Deep tunnelling of CD₃ in methyl selenocyanate

The CD₃ group of methyl selenocyanate (SMILES C[Se]C#N) turns about its C–Se bond. In cm⁻¹, on 2π-periodic functions,

H = −2.72 d²/dφ² + V, V = 460(1 − cos 3φ)/2 − 2(1 − cos 6φ)/2.

V was fitted to MP2/def2-TZVPP energies along a relaxed scan, and F = 2.72 comes from the reduced moment of inertia; the rounded numbers define H.

The ground state, of energy E₀, has period 2π/3. The lowest level whose state gains a phase exp(2πi/3) over that angle lies higher by δ. Bound δ without subtracting two energies. All claims are about this model, not about experiment.

Bounds on E₀, δ and the integrals M and R are rounded outwards (lower ones down, upper ones up), but the tabulated q± and ψ± to the nearest. Ratios, percentages and bounds on δ come from the printed numbers.

Put θ = 3φ, let ψ be the ground state, and write M = ∫ψ² dθ and R = ∫ψ⁻² dθ over one period. Write the other state as fψ, with f(θ + 2π) = exp(2πi/3)f(θ). Then δ = min 24.48∫ψ²|f′|²/∫ψ²|f|². Over any period f changes by √3|f|, so by Cauchy–Schwarz 3|f|² ≤ R∫ψ²|f′|², and δ ≥ 73.44/(MR). Since 4·2 < 460, V rises all the way from θ = 0 to π, and ψ falls. Now try f = 1 + (exp(2πi/3) − 1)t, with t(θ) = R⁻¹∫₀^θ ψ⁻². It has |f|² = 1 − 3t(1 − t), and ψ²t ≤ θ/R up to π, so ∫ψ²|f|² ≥ M − 3π²/R and δ ≤ 73.44/(MR − 3π²).

A rough E₀ is enough. With c = cos θ, exp(2.02c) has local energy 128.1118 − 180.5504c + 101.8882c² ≥ 48.1, which is Barta's lower bound. The state cos^8(θ/2) has ⟨c⟩ = 8/9 and energy 24.48·8²/60 + 460/18 − 2·17/(9·10) ≈ 26.11 + 25.56 − 0.38. So 48.1 ≤ E₀ ≤ 51.3.

Start at the barrier top with ψ = 1, ψ′ = 0, and follow ψ″ = qψ, q = (V − E₀)/24.48, into the well. By Sturm's comparison a larger q makes ψ larger. On 6 steps of 30°, use q₊ = (max V − 48.1)/24.48 or q₋ = (min V − 51.3)/24.48, with values of ψ± at each step's end:

θ | V | q₋ | q₊ | ψ₋ | ψ₊
180° to 150° | 460.0 to 428.7 | 15.42 | 16.83 | 3.97 | 4.34
150° to 120° | 428.7 to 343.5 | 11.94 | 15.55 | 25.4 | 34.4
120° to 90° | 343.5 to 228.0 | 7.218 | 12.07 | 118 | 226
90° to 60° | 228.0 to 113.5 | 2.541 | 7.349 | 350 | 1060
60° to 30° | 113.5 to 30.3 | −0.8573 | 2.672 | 620 | 3200
30° to 0° | 30.3 to 0.0 | −2.096 | −0.7265 | held | 5780

The first entries are cosh(3.926π/6) and cosh(4.102π/6). ψ₋ is held constant from the step on which it would turn down, since the true ψ keeps rising. Integrating exactly, M ≤ 2∫ψ₊² ≤ 2.75×10⁷ and R ≤ 2∫ψ₋⁻² ≤ 0.511, which already proves δ ≥ 5.22×10⁻⁶ cm⁻¹. The table refines the steps, and its starred rows use 51.092 ≤ E₀ ≤ 51.093, from 11 plane waves and a Schur complement.

steps | M | R | δ | upper/lower | time
6 | [725000, 2.75×10⁷] | [0.487, 0.511] | [5.22×10⁻⁶, 0.000209] | 40 | 2 ms
20 | [2860000, 9170000] | [0.4887, 0.4939] | [1.62×10⁻⁵, 5.26×10⁻⁵] | 3.2 | 2 ms
100 | [4370000, 6130000] | [0.4894, 0.4920] | [2.43×10⁻⁵, 3.44×10⁻⁵] | 1.42 | 8 ms
500 | [4750000, 5650000] | [0.4896, 0.4918] | [2.64×10⁻⁵, 3.16×10⁻⁵] | 1.20 | 40 ms
2500 | [4830000, 5550000] | [0.4896, 0.4917] | [2.69×10⁻⁵, 3.11×10⁻⁵] | 1.16 | 200 ms
2500* | [4877000, 4918000] | [0.491506, 0.491530] | [3.038×10⁻⁵, 3.064×10⁻⁵] | 1.0086 | 200 ms
20000* | [4894800, 4900200] | [0.4915163, 0.4915198] | [3.0491×10⁻⁵, 3.0526×10⁻⁵] | 1.0011 | 1.4 s

At 2500 steps the rough E₀ accounts for 94% of ln(upper/lower). In the end E₀ is known to 0.001 cm⁻¹ and δ to 3.5×10⁻⁸, or 0.11% of itself; subtraction would need both levels to 10 digits (uncertified, it gives 3.0508×10⁻⁵). Half a tunnelling period of the CD₃ group in methyl selenocyanate is about 5.5×10⁻⁷ s. Mathieu's deep-well formula 146.88·√(2/π)·s^(3/4)·exp(−4√s), with s = 460/24.48 ≈ 18.7908 and the term −2(1 − cos 6φ)/2 ignored, gives 3.12×10⁻⁵, or 1.02 times the lower bound.

Gaps and ratios use the printed bounds unless stated. Intermediate decimals and uncertified values are each rounded from full precision. The final bounds are the row with 20000 steps, and the worked staircase is the first row.